Stability against breakup of a trion on a neutral donor with hole mass 1 and electron masses 3, 2 and 1 in a plane

Five point charges move in a continuous plane, with H = Σ pᵢ²/2mᵢ + Σᵢ<ⱼ qᵢqⱼ/rᵢⱼ and ħ = 1. Particles 1 to 5 have charges +1, −1, −1, +1, −1 and masses ∞, 3, 2, 1, 1. E is the bottom of the spectrum. Labels such as 12 name groups of particles. Is there a bound state, and by how much?

All bounds are rounded outwards (lower ones down, upper ones up). Percentages come from the printed numbers and, except the first trial function's, are rounded down.

By the HVZ theorem the continuum starts at the lowest breakup into two fragments. A trial energy proves binding only against lower bounds on those. A fragment with no attraction counts as 0, and a pair with attraction −g/r and ν = 1/mᵢ + 1/mⱼ has −2g²/ν. Triples are bounded below by a verified local energy (Barta) or by their pairs, and quadruples by a splitting into triples. Upper bounds come from Gaussians or from their own breakups. Rounded outwards:
12: g = 1, ν = 1/3, energy −6
13: g = 1, ν = 0.5, energy −4
15: g = 1, ν = 1, energy −2
24: g = 1, ν = 4/3, energy −1.5
34: g = 1, ν = 1.5, energy [−1.3334, −1.3333]
45: g = 1, ν = 2, energy −1
123: [−6.0867, −6.0496], at least 0.82% below its pair 12
124: [−6.0153, −6.0000], not shown to be below its pair 12
125: [−6.0151, −6.0000], not shown to be below its pair 12
134: [−4.0089, −4.0000], not shown to be below its pair 13
135: [−4.0141, −4.0006], at least 0.015% below its pair 13
145: [−2.0113, −2.0045], at least 0.22% below its pair 15
234: [−1.6479, −1.6325], at least 8.8% below its pair 24
245: [−1.5285, −1.5201], at least 1.3% below its pair 24
345: [−1.3772, −1.3697], at least 2.7% below its pair 34
1234: [−8.2531, −7.4618]
1235: [−6.1637, −6.0496]
1245: [−7.2885, −7.0020]
1345: [−5.5199, −5.0389]
2345: [−1.9420, −1.6325]

The breakups are:
fragments | their charges | energy
1234 + 5 | 0, −1 | [−8.2531, −7.4618]
345 + 12 | −1, 0 | [−7.3772, −7.3697]
125 + 34 | −1, 0 | [−7.3485, −7.3333]
123 + 45 | −1, 0 | [−7.0867, −7.0496]
1245 + 3 | 0, −1 | [−7.2885, −7.0020]
1235 + 4 | −2, +1 | [−6.1637, −6.0496]
124 + 35 | +1, −2 | [−6.0153, −6.0000]
245 + 13 | −1, 0 | [−5.5285, −5.5201]
135 + 24 | −1, 0 | [−5.5141, −5.5006]
1345 + 2 | 0, −1 | [−5.5199, −5.0389]
134 + 25 | +1, −2 | [−4.0089, −4.0000]
234 + 15 | −1, 0 | [−3.6479, −3.6325]
145 + 23 | +1, −2 | [−2.0113, −2.0045]
2345 + 1 | −2, +1 | [−1.9420, −1.6325]
235 + 14 | −3, +2 | 0
The lowest is 1234 + 5.

A first trial function is exp(−Σ aᵢⱼrᵢⱼ²), with a₁₂ = 14, a₁₃ = 0.042, a₁₅ = 0.011, a₂₄ = 0.0066, a₃₄ = 0.69, a₄₅ = 0.0026 and the rest zero. Its kinetic energy is Σaν ≈ (14 × 1/3 + 0.042 × 0.5 + 0.011 × 1 + 0.0066 × 4/3 + 0.69 × 1.5 + 0.0026 × 2) ≈ 5.75. Each ⟨1/r⟩ is √(2π/Ω), where Ω is the pair's resistance in a network of conductances aᵢⱼ: Ω₁₂ = 0.07140, Ω₁₃ = 19.77, Ω₁₄ = 20.71, Ω₁₅ = 74.29, Ω₂₃ = 19.82, Ω₂₄ = 20.76, Ω₂₅ = 74.35, Ω₃₄ = 1.434, Ω₃₅ = 86.59, Ω₄₅ = 87.08. The potential energy is −9.381 − 0.5638 + 0.5508 − 0.2908 + 0.5630 − 0.5501 + 0.2907 − 2.093 + 0.2694 − 0.2686 ≈ −11.47. The total, about −5.72, is 31% short of −8.2531.

Sums of such Gaussians, with every aᵢⱼ locally optimized as a random search adds terms, under a growing cap on their widths, give in ball arithmetic the upper bounds U. Margins are relative, and rounded down.
Gaussians | U | margin below −8.2531 | below −7.4618 (no proof) | seconds
1 | −5.74 | −30.5% | −23.1% | 0.07
4 | −7.15 | −13.4% | −4.18% | 0.3
12 | −7.31 | −11.5% | −2.04% | 0.8
35 | −7.4370 | −9.89% | −0.333% | 1.8
100 | −7.5035 | −9.09% | 0.558% | 5.0
300 | −7.5202 | −8.89% | 0.782% | 20

The best U is 0.058 below the fragments' own upper bound, but two upper bounds prove nothing. Binding stays unproved until 1234 + 5 can be shown to lie above −7.5202. A separate splitting of H into triples gives E ≥ −9.652, so the binding energy is at most 2.20.

In the last trial state (⟨1/r⟩ is rounded so as to raise the energy, and ⟨r⟩ is uncertified):
pairs | qᵢqⱼ | ⟨1/r⟩ | ⟨r⟩ | ⟨r⟩ of the pair alone
12 | −1 | 11.176 | 0.187 | 0.167
13 | −1 | 3.1073 | 0.796 | 0.250
14 | +1 | 1.6871 | 1.01 | –
15 | −1 | 0.82727 | 2.29 | 0.500
23 | +1 | 2.1913 | 0.847 | –
24 | −1 | 1.8136 | 1.02 | 0.667
25 | +1 | 0.77578 | 2.30 | –
34 | −1 | 2.4162 | 0.844 | 0.750
35 | +1 | 0.67832 | 2.41 | –
45 | −1 | 1.0320 | 2.23 | 1.00